Ising model on the breathing kagome lattice, with J₁, J₂, J₃ and Y

The infinite breathing kagome lattice has sites (0,0), (2,0), (0,2), repeated with periods (5,0) and (0,5), with metric R² = x² + xy + y². Each site has a spin σ = ±1, and H = Σ J σᵢσⱼ + Σ Y σᵢσⱼσₖσₗ, counting each pair once, with couplings labelled by symmetry class. Y acts on every image of the 4-site cluster (0,−3), (−3,0), (0,0), (2,0) (2 per site).

class | R² | example | pairs per site
1 | 4 | (0,0) to (2,0) | 1
2 | 9 | (−3,0) to (0,0) | 1
3 | 19 | (−3,0) to (0,2) | 2

Bound the ground-state energy per site, E₀, for (J₁, J₂, J₃, Y) = (3, 1, −2, 1), (−4, 1, 1, −1), (3, −1, 2, 1) and (5, −2, −1, −1).

With spatial averages C = ⟨σᵢσⱼ⟩ and U = ⟨σᵢσⱼσₖσₗ⟩, the energy per site is E = J₁C₁ + J₂C₂ + 2J₃C₃ + 2YU. An inequality that holds in every state of a small cluster can be averaged over all the cluster's symmetry images. That makes it a linear constraint on these moments in any configuration, periodic or not. Below, a, b, c, … are the values on a cluster's sites, in order, and brackets give the classes of their pairs. Each step adds a constraint that the last optimum violates, and minimizes E again. The steps were picked from a wider search, with the final certificate known.

For (3, 1, −2, 1), E = 3C₁ + C₂ − 4C₃ + 2U. Term by term, E ≥ −10 at the moments (C₁, C₂, C₃, U) = (−1, −1, 1, −1).
On the equilateral triangle a (0,0), b (2,0), c (0,2) [all pairs in class 1], ⟨(a+b+c)²⟩ = 3 + 6C₁ ≥ 1, as the sum is odd, so L₁ = 1 + 3C₁ ≥ 0. It was −2 at the last optimum; now linear programming gives E ≥ −8 at (−1/3, −1, 1, −1).
On the equilateral triangle a (0,−3), b (−3,0), c (0,0) [all pairs in class 2], (a+b+c)² ≥ 1 gives L₂ = 1 + 3C₂ ≥ 0. It was −2; now E ≥ −22/3 at (−1/3, −1/3, 1, −1).
On a (0,−3), b (−3,0), c (0,0), d (2,0), add these lines, whose means follow the arrows:
  cd → C₁
  ab → C₂
  abcd → U
Over 2⁴ states the least sum is −1, so L₃ = 1 + C₁ + C₂ + U ≥ 0. It was −2/3; now E ≥ −20/3 at (−1/3, 1/3, 1, −1).
On (−3,0), (0,0), (0,2) [bc in class 1; ab in 2; ac in 3], (b+c−a)² ≥ 1 gives L₄ = 1 + C₁ − C₂ − C₃ ≥ 0. It was −2/3; now E ≥ −6 at (−1/3, −1/3, 1, −1/3).
The certificate is E + 6 = 2L₃ + L₄ + 3(1 − C₃), in which no term is negative. From above, a search of periodic cells suggests σ = −1 only where x − y ≡ 0, 7, 8 mod 15 (9-site cell). Per cell 6 of 9, 6 of 9 and 0 of 18 pairs are antiparallel, which matches the optimum, so E₀ = −6.
Relative to the ordering energy (a uniformly random configuration’s energy minus this one’s), 6, the gap went 67%, 33%, 22%, 11%, 0, and dropping one constraint reopens it to 22% (L₃) or 11% (L₄). For general couplings the multipliers are (J₁ + J₂ − 4Y)/3 on L₁, 2Y on L₃, 2Y − J₂ on L₄ and J₂ − 2J₃ − 2Y on (1 − C₃). Varying J₂ alone, the proof holds for 1 ≤ J₂ ≤ 2.

For (−4, 1, 1, −1), E = −4C₁ + C₂ + 2C₃ − 2U. With L₁ to L₄, E ≥ −25/3 at (1, −1/3, −1, 1).
On (5,0), (0,2), (2,5) [all pairs in class 3], (a+b+c)² ≥ 1 gives L₅ = 1 + 3C₃ ≥ 0. It was −2; now E ≥ −7 at (1, −1/3, −1/3, 1).
On the sites of L₃, add:
  −cd → −C₁
  ab → C₂
  −abcd → −U
Over 2⁴ states the least sum is −1, so L₆ = 1 − C₁ + C₂ − U ≥ 0. It was −4/3; now E ≥ −17/3 at (1, 1, −1/3, 1).
On the sites of L₄, (a−b+c)² ≥ 1 gives L₇ = 1 − C₁ − C₂ + C₃ ≥ 0. It was −4/3; now E ≥ −13/3 at (1, −1/3, −1/3, −1/3).
The certificate is E + 13/3 = (1/3)L₅ + 2L₆ + L₇ + (1 − C₁). Take σ = −1 only where y ≡ 0 mod 2 (6-site cell). Per cell 0 of 6, 4 of 6 and 8 of 12 pairs are antiparallel, which matches the optimum, so E₀ = −13/3.
Relative to the ordering energy, 13/3, the gap went 92%, 62%, 31%, 0, and dropping one constraint reopens it to 62% (L₆) or 31% (L₇). Dropping just L₅ costs nothing. The simpler choice of σ = +1 everywhere has moments (1, 1, 1, 1), so the certificate's nonzero term is L₅ = 4, and it lies (1/3)·4 = 4/3 above the lower bound.

For (3, −1, 2, 1), E = 3C₁ − C₂ + 4C₃ + 2U. With L₁ to L₇, E ≥ −16/3 at (−1/3, 1, −1/3, −1).
On the sites of L₃, add:
  −bc → −C₂
  −ad → −C₃
  abcd → U
Over 2⁴ states the least sum is −1, so L₈ = 1 − C₂ − C₃ + U ≥ 0. It was −2/3; now E ≥ −14/3 at (−1/3, 1/3, −1/3, −1).
On a (0,−3), b (−3,0), c (0,0), d (2,0), e (0,2), add:
  de → C₁
  abcd + abce → 2U
Over 2⁵ states the least sum is −1, so L₉ = 1 + C₁ + 2U ≥ 0. It was −4/3; now E ≥ −4 at (−1/3, 1, −1/3, −1/3).
The certificate is E + 4 = (2/3)L₁ + (4/3)L₅ + L₉ + (1 − C₂). Take σ = −1 only where y ≡ 0, 7 mod 10 (6-site cell). Per cell 4 of 6, 0 of 6 and 8 of 12 pairs are antiparallel, which matches the optimum, so E₀ = −4.
Relative to the ordering energy, 4, the gap went 33%, 17%, 0, and dropping one constraint reopens it to 17% (L₁), 50% (L₅) or 17% (L₉). For general couplings the multipliers are (J₁ − Y)/3 on L₁, 2J₃/3 on L₅, Y on L₉ and −J₂ on (1 − C₂). Varying J₃ alone, the proof holds for J₃ ≥ 0.

For (5, −2, −1, −1), E = 5C₁ − 2C₂ − 2C₃ − 2U. With L₁ to L₉, E ≥ −5 at (−1/3, 1, −1/3, 1).
On the sites of L₃, add:
  cd → C₁
  −ab → −C₂
  −abcd → −U
Over 2⁴ states the least sum is −1, so L₁₀ = 1 + C₁ − C₂ − U ≥ 0. It was −4/3, but (−1/3, −1/3, 1, 1) still reaches −5.
On the sites of L₃, add:
  bc → C₂
  −ad → −C₃
  −abcd → −U
Over 2⁴ states the least sum is −1, so L₁₁ = 1 + C₂ − C₃ − U ≥ 0. It was −4/3; now E ≥ −37/9 at (−1/3, 1/9, 5/9, 5/9).
On the sites of L₉, add:
  cd + ce + de → 3C₁
  −ab → −C₂
  −(ad + be) → −2C₃
  −(abcd + abce) → −2U
Over 2⁵ states the least sum is −2, so L₁₂ = 2 + 3C₁ − C₂ − 2C₃ − 2U ≥ 0. It was −4/3; now E ≥ −29/9 at (−1/3, 5/9, 1/9, 1/9).
On a (5,−3), b (0,0), c (2,0), d (5,0), e (7,0), f (0,2), g (5,2), k (−3,5), l (0,5), m (2,5), o (5,5), p (0,7), add:
  4(bc + bf + cf + de + dg + eg + lm + lp + mp) → 36C₁
  −3(ac + ad + fk + go + kl + mo) → −18C₂
  −2(ab + ae + bk + cg + cl + df + dm + eo + fm + gl + kp + op) → −24C₃
  −(acdf + acdg + cfkl + dgmo + fklm + glmo) − 2(abcd + acde + bfkl + egmo + fklp + gmop) → −18U
Over 2¹² states the least sum is −24, so L₁₃ = 4 + 6C₁ − 3C₂ − 4C₃ − 3U ≥ 0. It was −4/9; now E ≥ −3 at (−1/3, 2/3, 0, 0).
The certificate is E + 3 = (1/2)L₁ + (1/2)L₁₀ + (1/2)L₁₃. Take σ = −1 only where 2x + y ≡ 0, 7 mod 10 (6-site cell). Per cell 4 of 6, 2 of 6 and 6 of 12 pairs are antiparallel, and the moments are (−1/3, 1/3, 0, 1/3), so E₀ = −3.
Relative to the ordering energy, 3, the gap went 67%, 67%, 37%, 7.4%, 0, and dropping one constraint reopens it to 27% (L₁), 7.4% (L₁₀) or 7.4% (L₁₃). The simpler choice of σ = +1 everywhere has moments (1, 1, 1, 1), so the certificate's nonzero term is L₁ = 4, and it lies (1/2)·4 = 2 above the lower bound.

The searches whose results were kept took 1 s.